Raising a lower bound with T1 and T2 operators, a few at a time: 6 electrons in 5 orbitals of aniline with its H8–N–C2–C3 dihedral at 90°

Aniline (C₆H₇N, SMILES Nc1ccccc1, with its heavy atoms numbered from the left), turned about its N–C2 bond so that the dihedral H8–N–C2–C3 is 90° (from 22°). Bond lengths in Å: N–C2 1.38; N–H9 1.01. We keep 6 electrons in 5 localized RHF/6-31G orbitals, and freeze the other 44. Filled in the mean field: 1 = σ(N–C2), 2 = σ(N–H9), 3 = sp(N). Empty: 4 = σ*(N–H9), 5 = σ*(N–C2).

Let a_p and b_p remove an up and a down electron from orbital p, and E_pq = a_p†a_q + b_p†b_q. Then H = Σ h_pq E_pq + ½ Σ (pq|rs) (E_pq E_rs − δ_qr E_ps) is defined by these rounded integrals, with h_pq = h_qp and (pq|rs) = (qp|rs) = (rs|pq). Any others are set to zero. That can drop small repulsion integrals. With that and the rounding, this H is only a model of the active space. Energies are in millihartree.
h11 = −3639, h22 = −3539, h33 = −3174, h44 = −2429, h55 = −2419, h12 = −222, h13 = −65, h14 = −16, h15 = −494, h23 = −68, h24 = −517, h25 = −40, h35 = −14, h45 = 11
(11|11) = 770, (11|22) = 476, (11|33) = 543, (11|44) = 451, (11|55) = 704, (22|22) = 758, (22|33) = 541, (22|44) = 679, (22|55) = 466, (33|33) = 670, (33|44) = 503, (33|55) = 521, (44|44) = 669, (44|55) = 442, (55|55) = 701
(12|12) = 23, (13|13) = 46, (14|14) = 21, (15|15) = 171, (23|23) = 45, (24|24) = 170, (25|25) = 23, (34|34) = 26, (35|35) = 28, (45|45) = 20
(11|12) = 21, (11|13) = 2, (11|14) = −8, (11|15) = 44, (11|23) = −11, (11|24) = 121, (11|25) = 34, (11|34) = −19, (11|35) = 19, (11|45) = −5, (22|12) = 28, (22|13) = −11, (22|14) = 29, (22|15) = 117, (22|23) = 4, (22|24) = 51, (22|34) = 16, (22|35) = −17, (33|12) = 14, (33|13) = 32, (33|14) = −7, (33|15) = 131, (33|23) = 31, (33|24) = 135, (33|25) = −3, (33|34) = 7, (33|35) = 12, (33|45) = −23, (44|12) = 16, (44|13) = −4, (44|14) = 22, (44|15) = 113, (44|24) = 9, (44|25) = −4, (44|34) = 14, (44|35) = −11, (44|45) = −5, (55|12) = 13, (55|14) = −9, (55|15) = 16, (55|23) = −5, (55|24) = 121, (55|25) = 27, (55|34) = −13, (55|35) = 16, (55|45) = −10
(12|13) = −5, (12|14) = 18, (12|15) = 14, (12|23) = −5, (12|24) = 13, (12|25) = 18, (12|35) = −2, (12|45) = 16, (13|14) = −8, (13|15) = 10, (13|23) = 19, (13|24) = 2, (13|25) = −3, (13|34) = 6, (13|35) = 28, (13|45) = −5, (14|15) = 2, (14|23) = −2, (14|24) = −8, (14|25) = 14, (14|34) = 3, (14|35) = −5, (14|45) = 18, (15|24) = 55, (15|25) = −7, (15|34) = −4, (15|35) = −5, (15|45) = −10, (23|24) = 9, (23|25) = −8, (23|34) = 27, (23|35) = 7, (23|45) = −4, (24|25) = 5, (24|34) = −7, (24|35) = −2, (24|45) = −11, (25|34) = −4, (25|35) = 3, (25|45) = 18, (34|35) = 2, (35|45) = −2

E₀ is the lowest energy of this finite-basis H for N↑ = 3 up and N↓ = 3 down electrons. Write u_p = a_p†a_p and d_p = b_p†b_p for the occupations. ⟨H⟩ is linear in the moments, the expectation values of normal-ordered products, which make up the reduced density matrices (RDMs). As H is real, we can take the state to be real, so that a product and its adjoint have the same moment. We also average every state over exchanging up and down, so that ⟨d1⟩ = ⟨u1⟩ and so on. Minimizing ⟨H⟩ over all values of the moments that meet a chosen set of necessary conditions is a semidefinite program, and gives a lower bound (the variational 2-RDM method, or bootstrap).

The N-representability conditions that we impose are:
- Sum rules: ⟨(N↑ − 3)X⟩ = ⟨(N↓ − 3)X⟩ = 0, where X is 1, a_p†a_q or b_p†b_q.
- The square O†O has ⟨O†O⟩ ≥ 0 for every real combination O of the operators in a chosen basis, so that their moment matrix ⟨A†B⟩ is positive semidefinite. It has a block for each way of changing N↑ and N↓, up to exchanging them: a†a (with b†b and 1), a†b, aa, ba, a†a†, a†b†, a and a†. Complete blocks give the P (pair), Q (hole pair) and G (particle–hole) conditions.

For a cubic operator O, the three-body terms cancel in the anticommutator {O†, O} = O†O + OO†, which we take as its square. So ⟨{O†, O}⟩ ≥ 0 is one more condition on the same moments (Erdahl). Cubic operators in the basis get blocks of their own, with entries ⟨{A†, B}⟩. The blocks are a†aa (with b†ba) and b†aa, which if complete give the T2 condition, and aaa and baa, which give T1.

This H is small enough to diagonalize, so we do that first. To make a trial state, we take the main kets of the exact lowest state, and optimize and round their amplitudes. This trial state, which we don't normalize, gives an upper bound. In its kets, pq creates the singlet pair a_p†b_q† + a_q†b_p†, and pp creates a_p†b_p†.
ψ = 1000|11 22 33⟩ − 88|11 33 44⟩ − 74|22 33 55⟩ − 21|15 24 33⟩ − 15|11 22 44⟩ − 15|11 22 55⟩ − 10|12 33 44⟩ − 9|14 25 33⟩ − 8|11 23 44⟩ − 8|11 33 55⟩ − 8|12 33 55⟩ − 8|22 33 44⟩ + 7|33 44 55⟩ − 5|13 22 55⟩ − 4|11 24 33⟩ − 4|13 22 45⟩ − 3|11 23 45⟩ − 3|11 33 45⟩ − 2|11 22 45⟩ − 2|11 25 33⟩ + |11 23 55⟩ − |11 24 35⟩ + |11 44 55⟩ + |13 22 44⟩ − |14 22 33⟩ + |14 33 55⟩ − |15 22 33⟩ − |15 22 34⟩ − |22 33 45⟩ + |22 44 55⟩ + |25 33 44⟩
Its energy is U ≈ −12526.972, and its correlation energy, counted from its first ket, is 33. The orbitals hold 1.99, 1.98, 2.00, 0.02 and 0.01 electrons. By the gap we mean U minus the lower bound, and by a gain or loss a rise or fall of the lower bound. We also use E₀ to judge our progress and decide when to stop.

We start with every linear and quadratic operator in the basis. The bound is then −12528.089.

At each step we look for single operators or small groups that would rule out the current minimizer, and shortlist them, mainly by cheap estimates that use ψ. We try each candidate by solving again, and keep the one that raises the bound most per operator. Those that we show or work through are picked afterwards: the winner, and a sample that favours large gains and violations. Choices are made before rounding, and ties or very near ties are broken arbitrarily. Gains, losses and computed bounds follow from the rounded gaps, so a very small gain or loss shows as zero. Moments, matrix entries, weights and other diagnostics are each rounded from unrounded values, so they can disagree in the last digits, or show as zero when small. Numbers are computed in floating point unless they are called proved. Proved bounds are rounded outwards, and the windows between them come from the printed numbers, as do percentages. By the minimizer we mean the optimal moments, taken near their analytic centre if they aren't unique.

The dual solution is a certificate: it writes ⟨H⟩ as the bound plus nonnegative terms, such as weighted squares. A term's slack is its value in ψ, so the slacks add up to the gap and show where the bound, or ψ, falls short. In a tight certificate, an operator's square can therefore have a large weight only if the operator nearly annihilates ψ. A certificate's split into squares isn't unique, so squares that we quote in different places can come from different splits. If a square averages to −v at the minimizer, forcing it up to zero should raise the bound by about kv²/2, where k is its stiffness. A new operator often gains more than that, since it allows other squares too. One extra solve gives the stiffness of every square: 1/k = gᵀ(∇²Φ)⁻¹g, where g is the gradient of that average with respect to the independent moments, and Φ = −μ Σ log det is the interior-point solver's barrier, summed over the blocks and scalar inequalities, at the central path's point with μ = gap/200.

Step 1. The gap is 1.117. We try 13 candidates, and show 6.
Terms with most slack, taking at most one from each block: the square of u1 + d1 + 0.97 u5 + 0.97 d5 + … with weight 57 has 0.33; the square of a2†a4† − 0.86 a1†a5† + 0.15 a3†a4† − 0.13 a3†a5† + … with weight 360 has 0.16.
add | lowest eigenvector of the enlarged matrix | eigenvalue −v | eigenvector's square in ψ | k | kv²/2 | gain
a4†a5a1, b4†b5a1, b5†b2a5 | 0.7 a4†a5a1 − 0.6 b5†b2a5 − 0.3 b4†b5a1 | −0.00032 | 0.00037 | 890000 | 0.046 | 0.038
b1†a2a1, b4†a5a1 | 0.8 b4†a5a1 − 0.6 b1†a2a1 | −0.00028 | 0.00027 | 970000 | 0.038 | 0.025
b1†a2a1, b4†a5a1, b4†a4a2 | 0.7 b1†a2a1 − 0.6 b4†a5a1 + 0.5 b4†a4a2 | −0.00042 | 0.00016 | 760000 | 0.067 | 0.067
b1†a5a1, b1†a4a2, b4†a5a4 | 0.7 b4†a5a4 + 0.5 b1†a4a2 − 0.5 b1†a5a1 | −0.00040 | 0.000055 | 720000 | 0.058 | 0.073
b2†a5a1, b2†a4a2, b5†a5a4 | 0.7 b5†a5a4 − 0.5 b2†a5a1 + 0.5 b2†a4a2 | −0.00046 | 0.000058 | 770000 | 0.081 | 0.094
b4†a5a2, b5†a5a1, b5†a4a2 | 0.9 b5†a5a1 − 0.5 b5†a4a2 − 0.2 b4†a5a2 | −0.00046 | 0.00013 | 2200000 | 0.23 | 0.232
We keep b4†a5a2, b5†a5a1 and b5†a4a2. Since b4†a5a2 takes an electron from the nearly empty σ*(N–C2), and its adjoint puts an electron into the nearly full σ(N–H9), both nearly annihilate ψ, and its square averages to only 0.014 there. The new certificate has b4†a5a2 in the square of b5†a5a1 − 0.75 b5†a4a2 − 0.22 b4†a5a2, with weight 563.

Step 2. The gap is 0.885. We try 31 candidates, and show 12.
(a) The minimizer has ⟨u4d5⟩ = 0.0012 (0.0006 in ψ) and ⟨u5d5⟩ = 0.00617 (0.00590 in ψ). For A = b5†a4a2, B = b5†a5a1, C = b4†a5a2 and D = b5†a4a3,
⟨{A†, A}⟩ = ⟨u5⟩ + ⟨u2u4⟩ − ⟨u2d5⟩ − ⟨u4d5⟩ = 0.000510
⟨{A†, B}⟩ = ⟨a1†a5†a4a2⟩ = −0.000031, ⟨{B†, B}⟩ = ⟨u5⟩ + ⟨u1u5⟩ − ⟨u1d5⟩ − ⟨u5d5⟩ = 0.000305
⟨{A†, C}⟩ = −⟨a4†b4†b5a5⟩ = −0.00188, ⟨{B†, C}⟩ = −⟨a1†b4†b5a2⟩ = 0.00149, ⟨{C†, C}⟩ = ⟨u4⟩ + ⟨u2u5⟩ − ⟨u2d4⟩ − ⟨u4d5⟩ = 0.0132
⟨{A†, D}⟩ = ⟨u4a2†a3⟩ − ⟨d5a2†a3⟩ = 0.00113, ⟨{B†, D}⟩ = ⟨a1†a5†a4a3⟩ = 0.00005, ⟨{C†, D}⟩ = 0, ⟨{D†, D}⟩ = ⟨u5⟩ + ⟨u3u4⟩ − ⟨u3d5⟩ − ⟨u4d5⟩ = 0.0080
So O = A − 0.9B + 0.2C − 0.14D has ⟨{O†, O}⟩ = −0.000095, against 0.00024 in ψ.
Adding b5†a4a3 would give the enlarged matrix the lowest eigenvalue −0.000065, whose eigenvector's square has stiffness 8800000, which suggests a gain of 0.019. It gains 0.039.
(b) The minimizer has ⟨a1†a4†a5a2⟩ = −0.0040 (−0.0034 in ψ; coefficient −156 in ⟨H⟩, counting every term with this moment). For A = b1†b2a4 and B = b5†b4a4,
⟨{A†, A}⟩ = ⟨u1⟩ − ⟨u1u2⟩ − ⟨u1d4⟩ + ⟨u2d4⟩ = 0.00102
⟨{A†, B}⟩ = ⟨a1†a4†a5a2⟩ = −0.00395, ⟨{B†, B}⟩ = ⟨u5⟩ − ⟨u4u5⟩ + ⟨u4d4⟩ − ⟨u4d5⟩ = 0.0137
So O = A + 0.3B has ⟨{O†, O}⟩ = −0.00012, against 0.00046 in ψ.
Adding b1†b2a4 and b5†b4a4 would give eigenvalue −0.00011 and stiffness 280000, so we expect 0.002. They gain 0.001.
(c) The minimizer has ⟨u4d4⟩ = 0.0089 (0.0083 in ψ) and ⟨a1†a4†a5a2⟩ = −0.0040 (−0.0034 in ψ; coefficient −156 in ⟨H⟩). For A = b4†a4a1 and B = b4†a5a2,
⟨{A†, A}⟩ = ⟨u4⟩ + ⟨u1u4⟩ − ⟨u1d4⟩ − ⟨u4d4⟩ = 0.00077
⟨{A†, B}⟩ = ⟨a1†a4†a5a2⟩ = −0.00395, ⟨{B†, B}⟩ = ⟨u4⟩ + ⟨u2u5⟩ − ⟨u2d4⟩ − ⟨u4d5⟩ = 0.0132
So O = A + 0.3B has ⟨{O†, O}⟩ = −0.00041, against 0.00013 in ψ.
Adding b4†a4a1 would give eigenvalue −0.00047 and stiffness 280000, so we expect 0.031. It gains 0.028.
Gains from other candidates: b1†a4a1 → 0.011; b2†a2a1 → 0.008; b2†a5a4 → 0.014; b3†a5a3 → 0.005; b4†a5a4 → 0.010; b5†a2a1 → 0.012; b5a2a1, b2a4a2 and b3a4a3 → 0.037; b5a4a1, b4a5a1 and b5a5a2 → 0.012; b5a4a1 and b5a5a2 → 0.003.
We keep b5†a4a3, which takes two electrons from sp(N) and σ*(N–H9) and puts one into σ*(N–C2). Since b5†a4a3 takes an electron from the nearly empty σ*(N–H9), and its adjoint puts an electron into the nearly full sp(N), both nearly annihilate ψ, and its square averages to only 0.0084 there. The new certificate has b5†a4a3 in the square of b5†a5a1 − 0.83 b5†a4a2 − 0.23 b4†a5a2 + 0.08 b5†a4a3, with weight 569.

Step 3. The gap is 0.846. We try 31 candidates, and show 7.
(a) The minimizer has ⟨u5d5⟩ = 0.00616 (0.00590 in ψ) and ⟨u4d5⟩ = 0.0012 (0.0006 in ψ). For A = b5†a5a1, B = b5†a4a2, C = b4†a5a2 and D = b4†a5a3,
⟨{A†, A}⟩ = ⟨u5⟩ + ⟨u1u5⟩ − ⟨u1d5⟩ − ⟨u5d5⟩ = 0.000316
⟨{A†, B}⟩ = ⟨a1†a5†a4a2⟩ = −0.000051, ⟨{B†, B}⟩ = ⟨u5⟩ + ⟨u2u4⟩ − ⟨u2d5⟩ − ⟨u4d5⟩ = 0.00054
⟨{A†, C}⟩ = −⟨a1†b4†b5a2⟩ = 0.00157, ⟨{B†, C}⟩ = −⟨a4†b4†b5a5⟩ = −0.00181, ⟨{C†, C}⟩ = ⟨u4⟩ + ⟨u2u5⟩ − ⟨u2d4⟩ − ⟨u4d5⟩ = 0.0131
⟨{A†, D}⟩ = −⟨a1†b4†b5a3⟩ = −0.00090, ⟨{B†, D}⟩ = 0, ⟨{C†, D}⟩ = ⟨u5a2†a3⟩ − ⟨d4a2†a3⟩ = −0.0008, ⟨{D†, D}⟩ = ⟨u4⟩ + ⟨u3u5⟩ − ⟨u3d4⟩ − ⟨u4d5⟩ = 0.0058
So O = A − 0.4B − 0.17C + 0.1D has ⟨{O†, O}⟩ = −0.000053, against 0.000081 in ψ.
Adding b4†a5a3 would give eigenvalue −0.000084 and stiffness 5700000, so we expect 0.020. It gains 0.042.
(b) The minimizer has ⟨u4⟩ = 0.0095 (0.0090 in ψ) and ⟨a1†b5†b2a4⟩ = −0.00048 (−0.00019 in ψ; coefficient 56 in ⟨H⟩). For A = b2a4a2, B = b5a2a1 and C = b3a4a3,
⟨{A†, A}⟩ = 1 − 2⟨u2⟩ − ⟨u4⟩ + ⟨u2u4⟩ + ⟨u2d2⟩ + ⟨u2d4⟩ = 0.00048
⟨{A†, B}⟩ = −⟨a1†b5†b2a4⟩ = 0.00048, ⟨{B†, B}⟩ = 1 − ⟨u1⟩ − ⟨u2⟩ − ⟨u5⟩ + ⟨u1u2⟩ + ⟨u1d5⟩ + ⟨u2d5⟩ = 0.0005
⟨{A†, C}⟩ = ⟨a2†b2†b3a3⟩ = 0.0021, ⟨{B†, C}⟩ = 0, ⟨{C†, C}⟩ = 1 − 2⟨u3⟩ − ⟨u4⟩ + ⟨u3u4⟩ + ⟨u3d3⟩ + ⟨u3d4⟩ = 0.009
So O = A − 0.6B − 0.2C has ⟨{O†, O}⟩ = −0.00040, against 0.00015 in ψ.
Adding b5a2a1, b2a4a2 and b3a4a3 would give eigenvalue −0.00030 and stiffness 920000, so we expect 0.041. They gain 0.026, though none of them helps alone.
Gains from other candidates: b2†b1a4 and b4†b5a4 → 0.000; b2†a2a1 → 0.008; b3†a5a2 → 0.007; b4†a5a4 → 0.009; b5†a2a1 → 0.014.
We keep b4†a5a3, which takes two electrons from sp(N) and σ*(N–C2) and puts one into σ*(N–H9). The new certificate has b4†a5a3 in the square of b5†a5a1 − 0.85 b5†a4a2 − 0.23 b4†a5a2 + 0.08 b4†a5a3 + …, with weight 599, and its cross terms with b4†a5a3 supply −22 of the coefficient −32 of ⟨u5a2†a3⟩ in ⟨H⟩.

Step 4. The gap is 0.804. We try 30 candidates, and show 9.
Terms with most slack: the square of u1 + d1 + 0.97 u5 + 0.97 d5 + … with weight 84 has 0.17; the square of b5†a5a1 − 0.85 b5†a4a2 − 0.23 b4†a5a2 + 0.1 b5†a4a3 + … with weight 599 has 0.09; the square of a1†b5† − a5†b1† − 0.79 a2†b4† + 0.79 a4†b2† + … with weight 90 has 0.07.
(a) The minimizer has ⟨u4d4⟩ = 0.0089 (0.0083 in ψ) and ⟨a4†b5†b4a5⟩ = 0.0000 (0.0004 in ψ; coefficient 40 in ⟨H⟩). For A = b4†a4a1, B = b5†a5a1 and C = b4†a5a2,
⟨{A†, A}⟩ = ⟨u4⟩ + ⟨u1u4⟩ − ⟨u1d4⟩ − ⟨u4d4⟩ = 0.00092
⟨{A†, B}⟩ = −⟨a4†b5†b4a5⟩ = −0.00003, ⟨{B†, B}⟩ = ⟨u5⟩ + ⟨u1u5⟩ − ⟨u1d5⟩ − ⟨u5d5⟩ = 0.0003
⟨{A†, C}⟩ = ⟨a1†a4†a5a2⟩ = −0.0039, ⟨{B†, C}⟩ = −⟨a1†b4†b5a2⟩ = 0.0014, ⟨{C†, C}⟩ = ⟨u4⟩ + ⟨u2u5⟩ − ⟨u2d4⟩ − ⟨u4d5⟩ = 0.0131
So O = A − 0.6B + 0.4C has ⟨{O†, O}⟩ = −0.00063, against 0.00030 in ψ.
Adding b4†a4a1 would give eigenvalue −0.00049 and stiffness 210000, so we expect 0.025. It gains 0.035.
(b) The minimizer has ⟨u4d5⟩ = 0.0013 (0.0006 in ψ) and ⟨a1†b5†b2a4⟩ = −0.00047 (−0.00019 in ψ; coefficient 56 in ⟨H⟩). For A = b1†a4a2 and B = b4†a5a4,
⟨{A†, A}⟩ = ⟨u1⟩ − ⟨u1d2⟩ − ⟨u1d4⟩ + ⟨u2u4⟩ = 0.0001
⟨{A†, B}⟩ = ⟨a1†b5†b2a4⟩ = −0.00047, ⟨{B†, B}⟩ = ⟨u4⟩ + ⟨u4u5⟩ − ⟨u4d4⟩ − ⟨u4d5⟩ = 0.0001
So O = A + B has ⟨{O†, O}⟩ = −0.00074, against 0.000091 in ψ.
Adding b1†a4a2 and b4†a5a4 would give eigenvalue −0.00043 and stiffness 480000, so we expect 0.044. They gain 0.046, and separately they gain 0.008 and 0.009.
Gains from other candidates: b1†a4a2 → 0.008; b1†a4a2, b4†a5a4 and b5†a5a2 → 0.059; b3†a3a2 → 0.002; b3†a5a3 → 0.006; b4†a5a4 → 0.009; b5a2a1, b2a4a2 and b3a4a3 → 0.027; b5a5a1 and b2a5a4 → 0.004.
We keep b4†a4a1, which takes two electrons from σ(N–C2) and σ*(N–H9) and puts one into σ*(N–H9).

Step 5. The gap is 0.769. We try 30 candidates, and show 8.
(a) The minimizer has ⟨u4d5⟩ = 0.0015 (0.0006 in ψ) and ⟨a1†b5†b2a4⟩ = −0.00051 (−0.00019 in ψ; coefficient 56 in ⟨H⟩). For A = b5†a5a4 and B = b2†a5a1,
⟨{A†, A}⟩ = ⟨u5⟩ + ⟨u4u5⟩ − ⟨u4d5⟩ − ⟨u5d5⟩ = 0.0000
⟨{A†, B}⟩ = −⟨a1†b5†b2a4⟩ = 0.00051, ⟨{B†, B}⟩ = ⟨u2⟩ + ⟨u1u5⟩ − ⟨u1d2⟩ − ⟨u2d5⟩ = 0.0001
So O = A − 0.9B has ⟨{O†, O}⟩ = −0.00084, against 0.000085 in ψ.
Adding b2†a5a1 and b5†a5a4 would give eigenvalue −0.00050 and stiffness 870000, so we expect 0.11. They gain 0.098, and separately they gain 0.004 and 0.002.
(b) The minimizer has ⟨u4d5⟩ = 0.0015 (0.0006 in ψ) and ⟨a1†b5†b2a4⟩ = −0.00051 (−0.00019 in ψ; coefficient 56 in ⟨H⟩). For A = b1†a4a2 and B = b4†a5a4,
⟨{A†, A}⟩ = ⟨u1⟩ − ⟨u1d2⟩ − ⟨u1d4⟩ + ⟨u2u4⟩ = 0.0001
⟨{A†, B}⟩ = ⟨a1†b5†b2a4⟩ = −0.00051, ⟨{B†, B}⟩ = ⟨u4⟩ + ⟨u4u5⟩ − ⟨u4d4⟩ − ⟨u4d5⟩ = 0.0000
So O = A + B has ⟨{O†, O}⟩ = −0.00092, against 0.000091 in ψ.
Adding b1†a4a2 and b4†a5a4 would give eigenvalue −0.00049 and stiffness 940000, so we expect 0.11. They gain 0.108, and separately they gain 0.010 and 0.018.
Gains from other candidates: b1†a4a1 → 0.011; b2†a2a1 → 0.040; b2†a4a1 → 0.003; b2†a5a1 → 0.004; b4†a4a3 → 0.003; b5a2a1, b2a4a2 and b3a4a3 → 0.061.
We keep b1†a4a2 and b4†a5a4. The new certificate has b4†a5a4 in the square of b1†a4a2 + 0.86 b4†a5a4 + 0.34 b5†a4a2 − 0.18 b5†a5a1 + …, with weight 209, and its cross terms with b4†a5a4 supply 64 of the coefficient 72 of ⟨a1†b4†b5a4⟩ in ⟨H⟩.

Step 6. The gap is 0.661. We try 31 candidates, and show 9.
Slack in each block or other part of the certificate, leaving out any that rounds to zero: a†a 0.31, a†b 0.04, ba 0.04, a†a† 0.04, a†b† 0.14, b†aa 0.09.
The off-diagonal moments that lower the minimizer's energy most, relative to ψ, are ⟨a1†b2†b4a5⟩ = −0.0232 (−0.0208 in ψ; coefficient 220 in ⟨H⟩), ⟨d1a2†a5⟩ = −0.0054 (−0.0020 in ψ; coefficient 136 in ⟨H⟩), ⟨a2†b2†b4a4⟩ = −0.0884 (−0.0872 in ψ; coefficient 340 in ⟨H⟩) and ⟨d1a3†a4⟩ = 0.005 (0.000 in ψ; coefficient −76 in ⟨H⟩).
add | eigenvector | −v | in ψ | k | kv²/2 | gain
b1†a4a1 | 0.5 b5†a5a1 − 0.5 b5†a4a2 − 0.4 b1†a4a2 + 0.3 b1†a4a1 + … | −0.000073 | 0.000071 | 2000000 | 0.005 | 0.016
b1†a5a1 | 0.7 b4†a5a4 − 0.5 b1†a5a1 + 0.5 b1†a4a2 − 0.2 b4†a4a1 + … | −0.00011 | 0.000071 | 620000 | 0.004 | 0.016
b1†a3a2 | 0.6 b5†a4a2 − 0.4 b5†a5a1 + 0.4 b4†a5a4 + 0.05 b1†a3a2 + … | −0.000012 | 0.000064 | 35000000 | 0.003 | 0.008
b1†a5a4 | 0.8 b1†a4a2 + 0.6 b4†a5a4 + 0.2 b5†a5a1 + 0.007 b1†a5a4 + … | −0.000041 | 0.000043 | 8400000 | 0.007 | 0.012
b2†a5a4 | 0.6 b5†a4a2 + 0.5 b4†a4a1 − 0.4 b5†a5a1 − 0.014 b2†a5a4 + … | −0.000076 | 0.000081 | 7200000 | 0.021 | 0.036
b3†a5a1 | 0.5 b1†a4a2 − 0.5 b5†a5a1 + 0.5 b4†a5a4 + 0.2 b3†a5a1 + … | −0.000020 | 0.000065 | 6600000 | 0.001 | 0.005
b4†a4a2 | 0.6 b1†a4a2 + 0.5 b4†a5a4 − 0.5 b4†a4a2 + 0.3 b5†a4a2 + … | −0.00011 | 0.000054 | 610000 | 0.004 | 0.009
b5†a4a1 | 0.8 b1†a4a2 + 0.6 b4†a5a4 − 0.1 b4†a4a1 − 0.06 b5†a4a1 + … | −0.000045 | 0.000052 | 11000000 | 0.011 | 0.014
b5†a5a2 | 0.7 b1†a4a2 + 0.5 b4†a5a4 + 0.4 b5†a5a1 + 0.3 b5†a5a2 + … | −0.000090 | 0.000057 | 1700000 | 0.007 | 0.017
We keep b2†a5a4, which takes two electrons from σ*(N–H9) and σ*(N–C2) and puts one into σ(N–H9). The new certificate has b2†a5a4 in the square of b5†a5a1 − 0.9 b5†a4a2 − 0.56 b4†a4a1 + 0.012 b2†a5a4 + …, with weight 351.

Step 7. The gap is 0.625. We try 31 candidates, and show 7.
add | eigenvector | −v | in ψ | k | kv²/2 | gain
b1†a5a2 | 0.8 b5†a5a1 − 0.5 b5†a4a2 − 0.2 b1†a4a2 − 0.06 b1†a5a2 + … | −0.000042 | 0.000054 | 16000000 | 0.014 | 0.024
b2†a5a1, b5†a5a4 | 0.7 b2†a5a1 − 0.6 b5†a5a4 + 0.1 b4†a4a1 − 0.08 b5†a5a1 + … | −0.00016 | 0.000045 | 1200000 | 0.015 | 0.022
b4†a2a1 | 0.6 b4†a4a1 − 0.5 b1†a4a2 − 0.5 b4†a5a4 + 0.006 b4†a2a1 + … | −0.000023 | 0.000039 | 9800000 | 0.003 | 0.005
b4†a5a1 | 0.6 b4†a5a1 + 0.5 b5†a5a1 − 0.4 b4†a4a1 − 0.3 b5†a4a2 + … | −0.00012 | 0.00012 | 700000 | 0.005 | 0.009
b4†a4a2 | 0.6 b1†a4a2 − 0.5 b4†a4a2 + 0.4 b4†a5a4 + 0.4 b5†a4a2 + … | −0.00011 | 0.000055 | 670000 | 0.004 | 0.010
b5†a2a1 | 0.8 b5†a5a1 − 0.5 b5†a4a2 − 0.2 b4†a5a2 + 0.007 b5†a2a1 + … | −0.000043 | 0.000059 | 13000000 | 0.012 | 0.023
b5†a5a3 | 0.8 b4†a4a1 + 0.4 b5†a4a2 + 0.3 b4†a5a2 + 0.3 b5†a5a3 + … | −0.000058 | 0.000073 | 5200000 | 0.009 | 0.014
We keep b1†a5a2, which takes two electrons from σ(N–H9) and σ*(N–C2) and puts one into σ(N–C2).

Step 8. The gap is 0.601. We try 50 candidates.
Terms with most slack: the square of a1†a5 + b1†b5 − 0.74 u1 − 0.74 d1 + … with weight 98 has 0.11; the square of b5†a5a1 − 0.82 b5†a4a2 − 0.36 b4†a5a2 − 0.33 b4†a4a1 + … with weight 575 has 0.05; the square of a1†b5† − a5†b1† − 0.16 a3†b4† + 0.16 a4†b3† + … with weight 187 has 0.05.
As a check, we then solve for each operator not yet in block b†aa, with these gains: b1†a2a1 → 0.001; b1†a3a1 → 0.004; b1†a4a1 → 0.002; b1†a5a1 → 0.014; b1†a3a2 → 0.009; b1†a4a3 → 0.003; b1†a5a3 → 0.001; b1†a5a4 → 0.004; b2†a2a1 → 0.005; b2†a3a1 → 0.001; b2†a4a1 → 0.004; b2†a5a1 → 0.001; b2†a3a2 → 0.000; b2†a4a2 → 0.003; b2†a5a2 → 0.003; b2†a4a3 → 0.003; b2†a5a3 → 0.003; b3†a2a1 → 0.004; b3†a3a1 → 0.001; b3†a4a1 → 0.002; b3†a5a1 → 0.006; b3†a3a2 → 0.004; b3†a4a2 → 0.001; b3†a5a2 → 0.006; b3†a4a3 → 0.002; b3†a5a3 → 0.008; b3†a5a4 → 0.004; b4†a2a1 → 0.005; b4†a3a1 → 0.004; b4†a5a1 → 0.009; b4†a3a2 → 0.004; b4†a4a2 → 0.009; b4†a4a3 → 0.013; b5†a2a1 → 0.006; b5†a3a1 → 0.001; b5†a4a1 → 0.006; b5†a3a2 → 0.007; b5†a5a2 → 0.008; b5†a5a3 → 0.014; b5†a5a4 → 0.004.
The best of these is also the best of our candidates. We keep b5†a5a3, which takes two electrons from sp(N) and σ*(N–C2) and puts one into σ*(N–C2).

Step 9. The gap is 0.587. We try 49 candidates, and show 9.
add | eigenvector | −v | in ψ | k | kv²/2 | gain
u1a4, a1†a5a2, b1†b4a1, d1a4 | 0.6 b1†b4a1 − 0.5 u1a4 + 0.5 d1a4 + 0.1 a1†a5a2 | −0.00014 | 0.00027 | 160000 | 0.002 | 0.002
b1†a2a1, b2†a5a1, b4†a5a1, b5†a5a4 | 0.6 b5†a5a4 − 0.5 b4†a5a1 + 0.4 b1†a2a1 − 0.4 b2†a5a1 + … | −0.00029 | 0.000069 | 640000 | 0.027 | 0.048
b1†a2a1, b2†a5a1, b5†a4a1, b5†a5a2 | 0.6 b5†a5a2 − 0.5 b2†a5a1 + 0.5 b1†a2a1 + 0.2 b5†a4a1 + … | −0.00033 | 0.000051 | 550000 | 0.030 | 0.056
b1†a5a1 | 0.7 b4†a5a4 + 0.5 b1†a4a2 − 0.5 b1†a5a1 − 0.2 b4†a4a1 + … | −0.000093 | 0.000062 | 760000 | 0.003 | 0.014
b2†a4a2, b5†a4a1, b5†a5a2, b5†a5a4 | 0.7 b5†a5a2 − 0.5 b5†a5a4 − 0.3 b2†a4a2 + 0.3 b5†a5a1 + … | −0.00030 | 0.000060 | 390000 | 0.018 | 0.034
b3†a5a4 | 0.6 b1†a4a2 + 0.5 b4†a5a4 − 0.4 b5†a5a1 − 0.003 b3†a5a4 + … | −0.000010 | 0.000041 | 33000000 | 0.002 | 0.005
b5†a2a1 | 0.6 b5†a5a1 + 0.6 b1†a4a2 + 0.4 b4†a5a4 + 0.005 b5†a2a1 + … | −0.000012 | 0.000034 | 40000000 | 0.003 | 0.006
b5†a5a4 | 0.9 b5†a5a4 + 0.3 b5†a4a2 − 0.3 b5†a5a1 + 0.1 b4†a5a2 + … | −0.00015 | 0.000032 | 340000 | 0.004 | 0.005
b4a5a1, b5a5a1, b1a5a4, b2a5a4 | 0.7 b1a5a4 + 0.6 b4a5a1 − 0.4 b5a5a1 − 0.3 b2a5a4 | −0.00014 | 0.000089 | 320000 | 0.003 | 0.004
We keep b1†a2a1, b2†a5a1, b5†a4a1 and b5†a5a2.

Step 10. The gap is 0.531. We try 31 candidates, and show 8.
(a) The minimizer has ⟨u4d5⟩ = 0.0011 (0.0006 in ψ) and ⟨u4d4⟩ = 0.00853 (0.00828 in ψ). For A = b4†a5a4, B = b1†a4a2 and C = b1†a5a1,
⟨{A†, A}⟩ = ⟨u4⟩ + ⟨u4u5⟩ − ⟨u4d4⟩ − ⟨u4d5⟩ = 0.00026
⟨{A†, B}⟩ = ⟨a1†b5†b2a4⟩ = −0.000172, ⟨{B†, B}⟩ = ⟨u1⟩ − ⟨u1d2⟩ − ⟨u1d4⟩ + ⟨u2u4⟩ = 0.00016
⟨{A†, C}⟩ = −⟨a1†b4†b1a4⟩ = 0.000314, ⟨{B†, C}⟩ = ⟨a1†a5†a4a2⟩ = −0.00005, ⟨{C†, C}⟩ = ⟨u1⟩ + ⟨u1u5⟩ − ⟨u1d1⟩ − ⟨u1d5⟩ = 0.00044
So O = A + 0.7B − 0.6C has ⟨{O†, O}⟩ = −0.000079, against 0.00010 in ψ.
Adding b1†a5a1 would give eigenvalue −0.000091 and stiffness 1200000, so we expect 0.005. It gains 0.020.
(b) The minimizer has ⟨d2a1†a4⟩ = −0.0023 (−0.0010 in ψ; coefficient 116 in ⟨H⟩). For A = b1†a4a2, B = b4†a5a4 and C = b4†a4a2,
⟨{A†, A}⟩ = ⟨u1⟩ − ⟨u1d2⟩ − ⟨u1d4⟩ + ⟨u2u4⟩ = 0.00016
⟨{A†, B}⟩ = ⟨a1†b5†b2a4⟩ = −0.000172, ⟨{B†, B}⟩ = ⟨u4⟩ + ⟨u4u5⟩ − ⟨u4d4⟩ − ⟨u4d5⟩ = 0.00026
⟨{A†, C}⟩ = ⟨a1†a4⟩ − ⟨d2a1†a4⟩ − ⟨d4a1†a4⟩ = 0.00011, ⟨{B†, C}⟩ = −⟨u4a2†a5⟩ + ⟨d4a2†a5⟩ = 0.00015, ⟨{C†, C}⟩ = ⟨u4⟩ + ⟨u2u4⟩ − ⟨u2d4⟩ − ⟨u4d4⟩ = 0.00037
So O = A + 0.8B − 0.6C has ⟨{O†, O}⟩ = −0.000092, against 0.000071 in ψ.
Adding b4†a4a2 would give eigenvalue −0.00012 and stiffness 600000, so we expect 0.004. It gains 0.017.
(c) The minimizer has ⟨u4d5⟩ = 0.0011 (0.0006 in ψ). For A = b5†a5a4 and B = b1†a5a2,
⟨{A†, A}⟩ = ⟨u5⟩ + ⟨u4u5⟩ − ⟨u4d5⟩ − ⟨u5d5⟩ = 0.00015
⟨{A†, B}⟩ = −⟨a1†b4†b2a5⟩ = −0.00185, ⟨{B†, B}⟩ = ⟨u1⟩ − ⟨u1d2⟩ − ⟨u1d5⟩ + ⟨u2u5⟩ = 0.013
So O = A + 0.1B has ⟨{O†, O}⟩ = −0.000090, against 0.000044 in ψ.
Adding b5†a5a4 would give eigenvalue −0.00018 and stiffness 580000, so we expect 0.009. It gains 0.015.
Gains from other candidates: b1†a3a1 → 0.012; b2†a4a1 → 0.010; b3†a2a1 → 0.005; b4†a3a1 → 0.007; b1a5a1, b5a5a2 and b1a5a4 → 0.003.
We keep b1†a5a1, which takes two electrons from σ(N–C2) and σ*(N–C2) and puts one into σ(N–C2). The new certificate has b1†a5a1 in the square of b1†a4a2 + 0.85 b4†a5a4 − 0.65 b5†a5a1 − 0.33 b1†a5a1 − 0.07 b5†a4a1 + …, with weight 229, and its cross terms with b1†a5a1 supply −10 of the coefficient −40 of ⟨a1†b4†b5a5⟩ in ⟨H⟩.

Step 11. The gap is 0.511. We try 30 candidates, and show 7.
add | eigenvector | −v | in ψ | k | kv²/2 | gain
b1†a3a2 | 0.7 b1†a2a1 + 0.3 b1†a4a2 + 0.3 b5†a5a2 + 0.1 b1†a3a2 + … | −0.000040 | 0.000036 | 8700000 | 0.007 | 0.017
b2†a4a2 | 0.7 b2†a5a1 − 0.5 b2†a4a2 + 0.3 b5†a5a2 + 0.2 b1†a4a2 + … | −0.000047 | 0.000054 | 1900000 | 0.002 | 0.002
b4†a5a1 | 0.7 b4†a5a1 + 0.5 b5†a5a2 − 0.3 b4†a4a1 − 0.3 b5†a4a2 + … | −0.00013 | 0.000068 | 1000000 | 0.008 | 0.014
b4†a4a3 | 0.5 b5†a5a2 + 0.4 b4†a4a3 − 0.4 b5†a4a2 + 0.4 b4†a5a4 + … | −0.000079 | 0.000063 | 1100000 | 0.003 | 0.017
b5†a2a1 | 0.9 b5†a5a1 − 0.3 b5†a4a2 + 0.3 b1†a5a1 + 0.007 b5†a2a1 + … | −0.000019 | 0.000034 | 24000000 | 0.004 | 0.007
b5†a5a4 | 0.8 b5†a5a4 + 0.4 b5†a5a1 − 0.3 b5†a5a2 − 0.1 b2†a5a1 + … | −0.00017 | 0.000015 | 570000 | 0.008 | 0.013
b1a5a1, b5a5a2, b1a5a4 | 0.9 b1a5a4 + 0.3 b1a5a1 − 0.1 b5a5a2 | −0.000050 | 0.000049 | 910000 | 0.001 | 0.001
We keep b1†a3a2, which takes two electrons from σ(N–H9) and sp(N) and puts one into σ(N–C2).

Step 12. The gap is 0.494. We try 29 candidates, and show 8.
Slack by part: a†a 0.210, a†b 0.028, ba 0.051, a†a† 0.047, a†b† 0.083, b†aa 0.075.
add | eigenvector | −v | in ψ | k | kv²/2 | gain
b1†a3a1 | 0.8 b1†a2a1 − 0.5 b1†a3a1 + 0.2 b5†a5a3 − 0.1 b5†a5a1 + … | −0.00017 | 0.000055 | 1700000 | 0.025 | 0.028
b2†a3a2 | 0.7 b1†a2a1 + 0.4 b5†a5a2 + 0.3 b4†a4a1 + 0.3 b2†a3a2 + … | −0.000037 | 0.000031 | 5500000 | 0.004 | 0.012
b3†a2a1 | 0.5 b5†a4a2 − 0.4 b5†a5a1 + 0.4 b4†a5a4 − 0.2 b3†a2a1 + … | −0.000027 | 0.000052 | 6900000 | 0.003 | 0.008
b3†a3a2 | 0.5 b5†a4a2 + 0.4 b4†a4a1 − 0.4 b1†a2a1 − 0.4 b3†a3a2 + … | −0.000041 | 0.000042 | 2000000 | 0.002 | 0.007
b4†a4a3 | 0.6 b5†a5a2 − 0.4 b5†a4a2 + 0.4 b4†a4a3 − 0.3 b4†a4a1 + … | −0.000080 | 0.000063 | 1400000 | 0.004 | 0.020
b5†a3a2 | 0.5 b4†a4a1 − 0.5 b1†a4a2 + 0.4 b5†a4a2 − 0.005 b5†a3a2 + … | −0.000020 | 0.000039 | 28000000 | 0.006 | 0.009
b5†a5a4 | 0.9 b5†a5a4 − 0.3 b5†a5a2 + 0.3 b5†a5a1 − 0.2 b4†a5a4 + … | −0.00018 | 0.000016 | 650000 | 0.011 | 0.017
b5a5a2, b1a5a4 | b1a5a4 − 0.1 b5a5a2 | −0.000014 | 0.000022 | 1000000 | <0.001 | 0.000
We keep b1†a3a1, which takes two electrons from σ(N–C2) and sp(N) and puts one into σ(N–C2). The new certificate has b1†a3a1 in the square of b1†a2a1 − 0.54 b1†a3a1 − 0.38 b5†a5a1 + 0.38 b5†a5a3 + …, with weight 172.

Step 13. The gap is 0.466. We try 29 candidates, and show 5.
Gains from some candidates: b2†a3a2 → 0.016; b2†a4a2, b4†a5a1 and b5†a5a4 → 0.046; b4†a5a1 → 0.018; b4†a4a2 → 0.013; b5†a5a4 → 0.014.
A larger group can help where its members can't. So when progress is slow, we may also add many of a block's operators at once, and repeatedly drop those that the certificate needs least. Of the groups along the way that are small enough for one step (never over 14) and keep over 15% of the gain that the pruning starts with, we take the one that gains most per operator. Blocks that are hardly violated or lack fewer than four operators are left out. A dash means that the operators added gain too little to be worth pruning, or that pruning left no such group. In block a†aa the pruning starts from only 64 of the missing operators.
block | lowest eigenvalue if complete | missing operators | gain from all | group left by pruning | its gain | per operator
a†aa | −0.00076 | 175 | 0.441 | – | – | –
b†aa | −0.00046 | 32 | 0.399 | b1†a4a1, b1†a5a3, b2†a2a1, b2†a5a2, b2†a4a3, b3†a4a1, b3†a5a1, b3†a4a2, b3†a5a2, b4†a2a1, b4†a3a2, b5†a2a1, b5†a3a1, b5†a5a4 | 0.246 | 0.018
baa | −0.00036 | 50 | 0.325 | b1a2a1, b2a2a1, b1a3a1, b3a3a1, b4a4a1, b2a5a1, b5a5a1, b2a3a2, b3a3a2, b4a4a2, b5a4a2, b5a5a2, b4a4a3, b5a5a3 | 0.139 | 0.010
We keep b4†a5a1, which takes two electrons from σ(N–C2) and σ*(N–C2) and puts one into σ*(N–H9).

Step 14. The gap is 0.448. We try 29 candidates, and show 8.
add | eigenvector | −v | in ψ | k | kv²/2 | gain
b1†a4a1 | 0.5 b1†a4a1 − 0.5 b4†a4a1 − 0.5 b4†a5a1 + 0.2 b1†a2a1 + … | −0.000094 | 0.00010 | 1700000 | 0.008 | 0.012
b2†a3a2 | 0.6 b5†a5a2 + 0.5 b1†a2a1 + 0.4 b2†a3a2 + 0.3 b4†a4a1 + … | −0.000069 | 0.000049 | 2600000 | 0.006 | 0.017
b3†a3a1 | 0.7 b4†a5a1 − 0.5 b3†a3a1 − 0.3 b1†a3a1 + 0.2 b5†a5a3 + … | −0.000070 | 0.00011 | 1700000 | 0.004 | 0.010
b3†a5a1 | 0.7 b5†a5a1 − 0.4 b3†a5a1 − 0.4 b5†a4a2 + 0.2 b2†a5a1 + … | −0.000055 | 0.00011 | 2000000 | 0.003 | 0.007
b3†a4a2 | 0.6 b5†a5a2 − 0.5 b1†a4a2 + 0.3 b1†a2a1 + 0.3 b3†a4a2 + … | −0.000047 | 0.000062 | 1000000 | 0.001 | 0.006
b3†a5a2 | 0.6 b5†a5a1 − 0.4 b5†a4a2 + 0.4 b2†a5a1 + 0.06 b3†a5a2 + … | −0.000023 | 0.000092 | 9100000 | 0.002 | 0.005
b4†a4a2 | 0.7 b4†a4a2 − 0.5 b1†a4a2 − 0.5 b4†a5a4 − 0.2 b1†a2a1 + … | −0.00016 | 0.000018 | 550000 | 0.007 | 0.013
b5†a5a4 | 0.7 b5†a5a4 − 0.5 b5†a5a2 + 0.3 b5†a5a1 − 0.3 b4†a5a1 + … | −0.00014 | 0.000027 | 680000 | 0.007 | 0.008
We keep b2†a3a2, which takes two electrons from σ(N–H9) and sp(N) and puts one into σ(N–H9).

Step 15. The gap is 0.431. We try 27 candidates, and show 4.
Terms with most slack: the square of a1†a5 + b1†b5 − 0.56 u1 + 0.68 + … with weight 114 has 0.07; the square of b5†a5a1 − 0.73 b5†a4a2 − 0.3 b4†a5a4 − 0.25 b4†a5a2 + … with weight 461 has 0.041; the square of b4a4 + 0.78 b5a5 + 0.09 b2a2 + 0.06 b1a1 + … with weight 394 has 0.031.
Gains from some candidates: b2†a4a1 → 0.007; b2†a5a3 → 0.012; b5†a2a1 → 0.015; b5†a5a4 → 0.010.
We again add many operators at once and prune them. In block a†aa the pruning starts from only 64 of the missing operators.
block | lowest eigenvalue if complete | missing operators | gain from all | group left by pruning | its gain | per operator
a†aa | −0.00066 | 175 | 0.406 | u1a4, a2†a5a1, a3†a5a1, d1a1, b1†b4a1, b1†b4a3, b2†b5a1, b2†b4a2, d2a4, b4†b5a1, d4a4, d5a4, b5†b4a5, d5a5 | 0.018 | 0.0013
b†aa | −0.00039 | 30 | 0.364 | b1†a4a1, b1†a5a3, b2†a4a2, b2†a5a2, b2†a4a3, b3†a4a1, b3†a5a1, b3†a4a2, b3†a5a2, b4†a2a1, b4†a3a2, b5†a2a1, b5†a3a1, b5†a5a4 | 0.262 | 0.019
baa | −0.00037 | 50 | 0.301 | b1a2a1, b2a2a1, b1a3a1, b3a3a1, b4a4a1, b5a5a1, b2a3a2, b3a3a2, b4a4a2, b5a4a2, b5a5a2, b4a4a3, b5a5a3, b1a5a4 | 0.119 | 0.0085
We keep b1†a4a1, b1†a5a3, b2†a4a2, b2†a5a2, b2†a4a3, b3†a4a1, b3†a5a1, b3†a4a2, b3†a5a2, b4†a2a1, b4†a3a2, b5†a2a1, b5†a3a1 and b5†a5a4.

At steps 2 and 7 we also tried adding many operators at once and pruning them, but got no better small group. With 34 operators added, the bound is −12527.141 and the gap is 0.169. We stop here to keep the program small.

To judge what completing one block would gain, we can add up kv²/2 over the negative eigenvectors that it would have at the last minimizer:
block | lowest eigenvalue | Σ kv²/2 | gain
a†aa | −0.00021 | 0.60 | 0.144
b†aa | −0.00015 | 0.12 | 0.102
aaa | 0 | 0 | 0.000
baa | −0.00015 | 0.090 | 0.081
Completing every cubic block would leave a gap of 0.025.

The sum-of-squares certificate for the conditions that we chose, rounded to rational numbers and verified in exact arithmetic, proves E₀ ≥ −12527.142. These are some of its main squares:
weight | operator | slack
404 | a2†a4 + 0.68 b2†b4 + 0.49 a1†a5 + 0.36 b1†b5 + … | 0.032
503 | b3†a4a2 + 0.68 b2†a5a1 − 0.55 b1†a5a3 + 0.4 b3†a5a1 + … | 0.010
456 | b1†a4a2 + 0.7 b3†a5a1 − 0.41 b2†a4a3 − 0.36 b1†a5a1 + … | 0.007
438 | b1†a2a1 − 0.33 b5†a5a1 − 0.24 b1†a3a1 + 0.22 b4†a4a1 + … | 0.006
341 | b1†a4a1 + 0.62 b2†a5a2 + 0.54 b5†a5a4 − 0.44 b2†a4a2 + … | 0.003
327 | b5†a5a2 + 0.34 b4†a4a1 + 0.3 b5†a4a1 + 0.29 b4†a5a1 + … | 0.004

With the trial state, we have proved −12527.142 ≤ E₀ ≤ −12526.971, a window of 0.171, or 0.52% of ψ's correlation energy. Our earlier diagonalization gave E₀ ≈ −12526.997, so the lower bound is off by 0.145 and the upper by 0.026.